A donor in a flat parabolic wire and a perpendicular magnetic field

The confinement has ω_x = 2, and B = 4 lies along z. In effective atomic units and without spin, H = ½(p + A)² + 2x² − 1/r, with A = (0, 4x). Enclose E, the lowest level with odd parity under (x, y) → (−x, −y), in the 2D continuum.

Bounds, including intermediate ones, are rounded outwards (lower ones down, upper ones up). Gaps and percentages come from the printed numbers.

Expanded, H = H₀ − 1/r with H₀ = ½p² + 10x² + 4x p_y. Its normal modes have Ω⁴ − 20Ω² = 0, or Ω = 0 and 4.472. So its spectrum in the sector starts at E₀ ≈ 2.236.

By the diamagnetic inequality, 0.45(p + A)² − 1/r ≥ −2/0.9. The rest of H is at least 0.3741, so E ≥ −1.8482. Giving 0.095p² to the attraction puts its level n = 3/2 at −(2/9)/0.19. Then H₀ − 0.095p² has Ω⁴ − 16.2Ω² = 0, or Ω = 0 and 4.0249, so it's at least 2.0124. Together, E ≥ 0.8428. From above, the trial function r e^(−λr) with n, m = 3/2, −1 has ⟨H⟩ = 0.5λ² − (2/3)λ − 2 + 25/λ², and λ = 2.8 gives E ≤ 3.2422.

To prove E ≥ ε, show that H − ε has no negative eigenvalue. For a share t of the kinetic energy, write H − ε = [t(p² + λ²)/2 − 1/r] + W. The bracket is diagonal in the Sturmians, which are Coulomb functions with the common exponent λ and ⟨1/r⟩ = 1. Its entries are tλn − 1, with n = radial nodes + |m| + ½, so only the first few are negative. If W ≥ 0, then W ≥ WP(PWP)⁻¹PW for any projector P (Aronszajn), and with P on a few Sturmians that leaves a finite matrix.

Now P takes all Sturmians with n ≤ N. The upper bound is Rayleigh–Ritz's in the same shells, with its own λ, and both are checked in interval arithmetic.
N | functions | λ | t | lower | upper | gap/binding | seconds, given λ
3/2 | 2 | 3 | 0.197 | 1.11 | 2.7 | 1.6 | 0.01
5/2 | 4 | 2.9 | 0.196 | 1.174 | 2.07 | 0.90 | 0.01
7/2 | 8 | 2.9 | 0.193 | 1.197 | 1.61 | 0.41 | 0.02
11/2 | 18 | 2.9 | 0.1893 | 1.216 | 1.335 | 0.12 | 0.02
15/2 | 32 | 2.9 | 0.188 | 1.224 | 1.263 | 0.039 | 0.02
21/2 | 60 | 2.9 | 0.187 | 1.2291 | 1.2423 | 0.013 | 0.03
29/2 | 112 | 2.9 | 0.1864 | 1.2326 | 1.23730 | 0.0047 | 0.07
41/2 | 220 | 6 | 0.052 | 1.23668 | 1.236866 | 1.9e-4 | 0.08
57/2 | 420 | 8 | 0.03 | 1.2368537 | 1.23685616 | 2.5e-6 | 0.3
73/2 | 684 | 8 | 0.03 | 1.236856073 | 1.236856095 | 2.2e-8 | 0.9
With E₀ ≈ 2.2360679775, the binding energy obeys 0.999211882 ≤ E₀ − E ≤ 0.999211905, and relative gaps use its lower end. The earlier lower bounds fall short of the best upper one by 309% (diamagnetic inequality) and 39% (shared kinetic energy).

Keeping only the lowest angular momenta, at N = 41/2 and the same λ, with t searched afresh:
max abs(m) | its weight in ψ at N = 73/2 (uncertified) | lower | upper
1 | 0.9315 | 0.99 | 1.76
3 | 0.0532 | 1.09 | 1.39
5 | 0.0118 | 1.154 | 1.285
7 | 0.0027 | 1.190 | 1.252
9 | 6.3e-4 | 1.214 | 1.2415

The best Ritz function's moments (uncertified), with the first trial's in brackets, are ⟨1/r⟩ ≈ 1.37 (1.87), ⟨x²⟩ ≈ 0.210 (0.319), ⟨y²⟩ ≈ 0.753 (0.319) and ⟨L_z⟩ ≈ −0.298 (−1.00).

Varying B:
B | E₀ | binding at least | at most
1.4 | 1.221 | 0.51911 | 0.51915
2.8 | 1.720 | 0.77810 | 0.77812
4 | 2.236 | 0.99921 | 0.99922
5.6 | 2.973 | 1.26359 | 1.26361

The sector's lowest level of H + gx² is concave in g, and its slope is the mean ⟨x²⟩. So the chords between lower bounds at ±g and E ≤ 1.236856095 enclose that mean.
g | lower at g | lower at −g | mean ≥ | ≤
0.6 | 1.355976465 | 1.102669351 | 0.198 | 0.224
0.06 | 1.249366409 | 1.224197222 | 0.2085 | 0.2110
0.006 | 1.238113711 | 1.235596950 | 0.20960 | 0.20986